Forces and potentials from energy bounds for ¹A₁g, ³T₁u and ¹T₁u in two electrons on six charges 3/2 (regular octahedron, R = 1.5 bohr)

Two electrons move in the continuum around fixed point charges: X(1) and X(2) are the poles of a regular octahedron with every edge R, and X(3), X(4), X(5) and X(6) go round its equator, where R = 1.5. In atomic units Ĥ = h₁ + h₂ + 1/r₁₂, with h = −∇²/2 − (3/2)/r_X(1) − (3/2)/r_X(2) − (3/2)/r_X(3) − (3/2)/r_X(4) − (3/2)/r_X(5) − (3/2)/r_X(6). Energies omit the Coulomb energy among the centres, 12·(9/4)/1.5 + 3·(9/4)/2.121 ≈ 21.182. The point group is Oh, with X(1) at (0, 1.06, 0) and the others placed by symmetry. In each of the sectors ¹A₁g (totally symmetric), ³T₁u (transforming like z) and ¹T₁u, the levels are E₀ ≤ E₁ ≤ …, with each multiplet counted once. What does an enclosure of E₀ prove about the exact state?

Bounds are rounded outwards (lower ones and ρ down, upper ones up), and the factor 2λ + 2c − s is rounded up. Relative widths come from the printed numbers.

Certified lower bounds on the levels of h include −6.929 (1a₁g), −5.490 (1t₁u), −4.382 (1eg), −3.763 (2a₁g) and −2.905 (2t₁u). Their sums bound the levels of Ĥ, as the repulsion is positive. Bazley's projection, 1/r₁₂ ≥ (Q r₁₂ Q)⁻¹ with Q spanned by the pairs of 30 orbitals, restores part of it:

sector | some low configurations without repulsion | Bazley's E₀ ≥ | Bazley's E₁ ≥
¹A₁g | (1a₁g)² −13.858, (1t₁u)² −10.980, 1a₁g 2a₁g −10.692 | −12.996 | −10.190
³T₁u | 1a₁g 1t₁u −12.419, 1t₁u 1eg −9.872, 1a₁g 2t₁u −9.834 | −11.793 | −9.400
¹T₁u | 1a₁g 1t₁u −12.419, 1t₁u 1eg −9.872, 1a₁g 2t₁u −9.834 | −11.549 | −9.389

A normalized ψ of K correlated Gaussians has λ = ⟨Ĥ⟩ and r = (Ĥ − λ)ψ. Even with half its kinetic energy, h is certified to stay above −8.1. So with T the electrons' kinetic energy and any s > 0, Ĥ + c ≥ (T + s)/2 for c = 16.2 + s/2. Given ρ ≤ E₁ and μ ≥ ⟨r|(Ĥ + c)⁻¹|r⟩, the weighted Temple inequality bounds λ − E₀ by ε = μ(ρ + c)/(ρ − λ). Where Bazley's bound on E₀ is closer, ε is the distance to that. The part χ of ψ orthogonal to the exact state lies above ρ and has ⟨χ|Ĥ − E₀|χ⟩ ≤ ε, so ‖χ‖² ≤ b = ε/(ρ − λ) and ⟨χ|T|χ⟩ ≤ τ = 2ε + (2λ + 2c − s)b. By hydrogen's inequality ⟨χ|1/r|χ⟩ ≤ ‖χ‖‖∇χ‖, its 1/r₁₂ is at most √(bτ), and its Σ1/r over both electrons twice that. For an operator A ≥ 0, √⟨A⟩ obeys the triangle inequality, so the exact mean lies between the two values (√⟨ψ|A|ψ⟩ ± √⟨χ|A|χ⟩)², once the larger is divided by 1 − b. Each step is rounded outwards, with μ covering the rounding of λ, and each ± has one more unit in its last digit for the rounding of the root before it. Each Σ1/r is averaged over equivalent centres.

¹A₁g has ρ = −10.19, s = 2 and c = 17.2. Some smaller bases give:

K | λ | μ | ε | b | τ | √(T in ψ) ± √τ | exact T
4 | −12.9493 | 0.0234 | 0.0467 | 0.0170 | 0.205 | 1.562 ± 0.454 | [1.2, 4.2]
8 | −12.9574 | 0.00525 | 0.0133 | 0.00481 | 0.0579 | 1.567 ± 0.242 | [1.7, 3.3]
16 | −12.95919 | 0.000478 | 0.00122 | 0.000441 | 0.00531 | 1.5678 ± 0.0730 | [2.23, 2.70]

At K = 32 (50 s), λ = −12.959344 and μ = 5.24×10⁻⁵. Rounding up, ε = 0.000133, b = 0.000133/2.769344 = 4.81×10⁻⁵, τ = 2·0.000133 + 6.49·4.81×10⁻⁵ = 0.000579 and √(bτ) = 0.000167.

A | mean in ψ | its root ± √(bound in χ) | exact mean | relative width
T | 2.45832 | 1.5679 ± 0.0242 | [2.38, 2.54] | 6.5%
1/r₁₂ | 0.83783 | 0.9153 ± 0.0131 | [0.813, 0.862] | 5.8%
Σ1/r_X(1) | 1.80617 | 1.3439 ± 0.0184 | [1.756, 1.856] | 5.5%

³T₁u has ρ = −9.4, s = 2 and c = 17.2. Some smaller bases give:

K | λ | μ | ε | b | τ | √(T in ψ) ± √τ | exact T
8 | −11.7696 | 0.0146 | 0.0234 | 0.00988 | 0.135 | 1.846 ± 0.369 | [2.1, 5.0]
16 | −11.7749 | 0.00319 | 0.0105 | 0.00443 | 0.0603 | 1.848 ± 0.247 | [2.5, 4.5]
32 | −11.77598 | 0.000432 | 0.00142 | 0.000598 | 0.00814 | 1.8480 ± 0.0904 | [3.08, 3.76]

At K = 64 (61 s), λ = −11.776124 and μ = 4.32×10⁻⁵. Rounding up, ε = 0.000142, b = 0.000142/2.376124 = 5.98×10⁻⁵, τ = 2·0.000142 + 8.85·5.98×10⁻⁵ = 0.000814 and √(bτ) = 0.000221.

A | mean in ψ | its root ± √(bound in χ) | exact mean | relative width
T | 3.41535 | 1.8481 ± 0.0287 | [3.31, 3.53] | 6.4%
1/r₁₂ | 0.62557 | 0.7909 ± 0.0150 | [0.602, 0.650] | 7.7%
Σ1/r_X(1) | 1.75745 | 1.3257 ± 0.0212 | [1.70, 1.82] | 6.8%

¹T₁u has ρ = −9.389, s = 2 and c = 17.2. Some smaller bases give:

K | λ | μ | ε | b | τ | √(T in ψ) ± √τ | exact T
8 | −11.4740 | 0.0209 | 0.0750 | 0.0360 | 0.491 | 1.827 ± 0.702 | [1.2, 6.7]
16 | −11.4814 | 0.00459 | 0.0172 | 0.00823 | 0.113 | 1.829 ± 0.338 | [2.2, 4.8]
32 | −11.48300 | 0.000684 | 0.00256 | 0.00123 | 0.0168 | 1.829 ± 0.131 | [2.88, 3.85]

At K = 64 (58 s), λ = −11.483246 and μ = 7.69×10⁻⁵. Rounding up, ε = 0.000287, b = 0.000287/2.094246 = 0.000138, τ = 2·0.000287 + 9.44·0.000138 = 0.00188 and √(bτ) = 0.000510.

A | mean in ψ | its root ± √(bound in χ) | exact mean | relative width
T | 3.34696 | 1.8295 ± 0.0435 | [3.18, 3.51] | 9.9%
1/r₁₂ | 0.86454 | 0.9298 ± 0.0227 | [0.822, 0.908] | 9.9%
Σ1/r_X(1) | 1.74386 | 1.3206 ± 0.0321 | [1.66, 1.84] | 10%

The total energy E is E₀ ∈ [λ − ε, λ] plus the centres' own [21.1819, 21.1820]. The virial theorem gives the force on a uniform stretch, −R dE/dR = E + ⟨T⟩:

state | E | E + ⟨T⟩ | dE/dR | the frame tends to
¹A₁g | [8.2224, 8.2227] | [10.6024, 10.7627] | [−7.18, −7.06] | expand
³T₁u | [9.4056, 9.4059] | [12.7156, 12.9359] | [−8.63, −8.47] | expand
¹T₁u | [9.6983, 9.6988] | [12.8783, 13.2088] | [−8.81, −8.58] | expand

The exact means are ordered (with overlapping ones in braces) as follows.
T: ¹A₁g < {¹T₁u, ³T₁u}
1/r₁₂: ³T₁u < {¹A₁g, ¹T₁u}
Σ1/r_X(1): {¹T₁u, ³T₁u, ¹A₁g}